Relaxation rate of a facilitated spin chain with a softened constraint

In equilibrium the sites of an infinite chain independently hold 0 or 1, with probabilities 1/2 and 1/2. Site i is redrawn at rate 1 if at least one of the sets {i + 1} and {i + 2} holds only 1's, and at rate 1/4 otherwise. Bound the generator's gap Δ.

All bounds are rounded outwards (lower ones down, upper ones up). The percentage width comes from the printed bounds, as does the percentage after “at least”, which is rounded down.

Minus the generator is H = Σhᵢ, where hᵢ = g(1 − average over site i), and the rate g depends on the context, which is written with a dot for that site. Comparison with independent sites gives Δ ≥ 1/4.

On 2 free sites (in parentheses) between fixed ones, the nonzero blocks of H are
(00,01,10,11)00: [[2,−1,−1,0], [−1,5,0,−4], [−1,0,2,−1], [0,−4,−1,5]]/8, characteristic polynomial x(4x − 1)(32x² − 48x + 13), eigenvalues 0, 1/4, (6 − √10)/8, (6 + √10)/8
(00,01,10,11)01: [[5,−4,−1,0], [−4,8,0,−4], [−1,0,5,−4], [0,−4,−4,8]]/8, eigenvalues 0, 1/2, 1, 7/4
(00,01,10,11)10 (and 1 more with this spectrum): [[2,−1,−1,0], [−1,2,0,−1], [−1,0,2,−1], [0,−1,−1,2]]/2, eigenvalues 0, 1 (×2), 2

On 3 free sites, the slowest blocks of H are
(000,001,010,011,100,101,110,111)00: [[3,−1,−1,0,−1,0,0,0], [−1,9,0,−4,0,−4,0,0], [−1,0,6,−1,0,0,−4,0], [0,−4,−1,9,0,0,0,−4], [−1,0,0,0,3,−1,−1,0], [0,−4,0,0,−1,9,0,−4], [0,0,−4,0,−1,0,6,−1], [0,0,0,−4,0,−4,−1,9]]/8, characteristic polynomial x(4x − 1)(32x² − 48x + 13)(2048x⁴ − 10240x³ + 17728x² − 12464x + 2889), eigenvalues 0, 1/4, (6 − √10)/8, 0.461, 1.11, …
(000,001,010,011,100,101,110,111)01: [[6,−4,−1,0,−1,0,0,0], [−4,12,0,−4,0,−4,0,0], [−1,0,9,−4,0,0,−4,0], [0,−4,−4,12,0,0,0,−4], [−1,0,0,0,6,−4,−1,0], [0,−4,0,0,−4,12,0,−4], [0,0,−4,0,−1,0,9,−4], [0,0,0,−4,0,−4,−4,12]]/8, characteristic polynomial x(2x − 1)(x − 1)(4x − 7)(128x⁴ − 832x³ + 1876x² − 1712x + 519), eigenvalues 0, 1/2, 0.617, 1, 1.28, …

A short certificate, checked exactly, is M = 0.47{h₁,h₂} + 0.53{h₂,h₃} + {h₁,h₃} + ΣᵢΣ_P aᵢ(P) g(P) Pᵢ ≥ 0, where h = Σg(P) P, with one projector P for each context:
context | g | a₁, a₂, a₃ | g − Σa
·00 | 1/4 | −0.2, −0.07, 0.01 | 0.51
·01 | 1 | 0.55, −0.15, 0.09 | 0.51
·10 | 1 | 0.15, 0.33, 0.01 | 0.51
·11 | 1 | 0.2, 0.25, 0.04 | 0.51
The anticommutators have total weight 1 at each distance up to 2, as in H², and farther terms commute and have products ≥ 0. So the translates of M add up to at most H² − 0.51H, and Δ ≥ 0.51.

Upper bounds. A test function Σₓe^(ikx)uₓ gives Δ ≤ f/S, its Dirichlet form over its variance, per site. Below, [w] is 1 where the string w occurs and 0 elsewhere. For u = [000] at k = 0, f sums probability × rate × |change|² over one direction of each move that contributes: 00(1→0)00 1/32 × 1/8 × 9; 00(1→0)01 1/32 × 1/2 × 4; 00(1→0)1 1/16 × 1/2 × 1; 10(1→0)00 1/32 × 1/8 × 4; 10(1→0)01 1/32 × 1/2 × 1; 1(1→0)00 1/16 × 1/8 × 1. S is the Fourier sum of the covariances at all distances. The best few distinct bounds from each length of string, with k the best multiple of π/2 or π/3 for each u:
u | mean | covariance at distance 0, 1, … | k | S | f | Δ ≤
[0] | 1/2 | 1/4 | 0 | 1/4 | 13/64 | 13/16
[00] | 1/4 | 3/16, 1/16 | 0 | 5/16 | 33/128 | 33/40
[01] | 1/4 | 3/16, −1/16 | π | 5/16 | 45/128 | 9/8
[000] | 1/8 | 7/64, 3/64, 1/64 | 0 | 15/64 | 43/256 | 43/60
[100] | 1/8 | 7/64, −1/64, −1/64 | π/2 | 9/64 | 29/256 | 29/36
[0000] | 1/16 | 15/256, 7/256, 3/256, 1/256 | 0 | 37/256 | 27/256 | 27/37
[00000] | 1/32 | 31/1024, 15/1024, 7/1024, 3/1024, … | 0 | 83/1024 | 131/2048 | 131/166
[000000] | 1/64 | 63/4096, 31/4096, 15/4096, 7/4096, … | 0 | 177/4096 | 309/8192 | 103/118
Optimizing u on 2, 3, 7, 9 sites (2, 4, 64, 256 parameters, 0.4 s) gives Δ ≤ 0.772, 0.657, 0.62465, 0.62450.

Lower bounds. Let εₘ be the least nonzero level of m consecutive terms with the worst fixed boundary. Terms more than 2 apart commute, so their products are ≥ 0, and ‖h‖ ≤ 1. Squaring the block and adding its translates, as Knabe did, then gives Δ ≥ (mεₘ − 2²)/(m − 2), which no length below makes positive. More flexibly, a semidefinite program makes Σᵢⱼhᵢhⱼ/(m − |i − j|) − γΣhᵢ/m + Y⊗1 − 1⊗Y ≥ 0 on the block, where Y acts on the excited states of m − 1 terms, within each class of strings that they connect. Over all translates Y cancels and only distant products are missing, so H² ≥ γH and Δ ≥ γ.
m | largest matrix | εₘ ≥ | that boundary | unknowns in Y | γ | seconds
3 | 8 | 1/4 | …00 | 24 | 0.542 | 0.03
4 | 16 | 1/4 | …00 | 112 | 0.601 | 0.04
5 | 32 | 1/4 | …00 | 480 | 0.6210 | 0.1
6 | 64 | 1/4 | …00 | 1984 | 0.62375 | 2
7 | 128 | 0.249999 | …00 | – | not run | 0.02
8 | 256 | 0.249999 | …00 | – | not run | 0.1

What mattered at m = 6. Each version of that inequality is limited by a worst block state (uncertified), whose products at distance 0, 1, … add up to about the best γ, in units of its energy. With Y = 0 it has ≈0, ≈0, ≈0, ≈0, ≈0, 100% of its energy on successive terms, whereas Y forces equal shares.
version | % of its energy in the leading contexts | products by distance | γ
Y = 0 | ·00: 100 | 0.250, ≈0, ≈0, ≈0, ≈0, ≈0 | 0.249
no products beyond distance 2 | ·00: 71, ·01: 14, ·10: 11, ·11: 4 | 0.463, 0.069, 0.013 | 0.544
full | ·00: 41, ·01: 30, ·10: 18, ·11: 11 | 0.693, 0.008, −0.107, 0.020, 0.009, 0.001 | 0.62375

So 0.62375 ≤ Δ ≤ 0.62450, a width of 0.12% of the upper bound. The level ε₈ ≤ 0.250001, with ≈0, ≈0, ≈0, ≈0, ≈0, ≈0, ≈0, 100% of its energy on successive terms, lies at least 59% below Δ: the ends put it inside the bulk gap.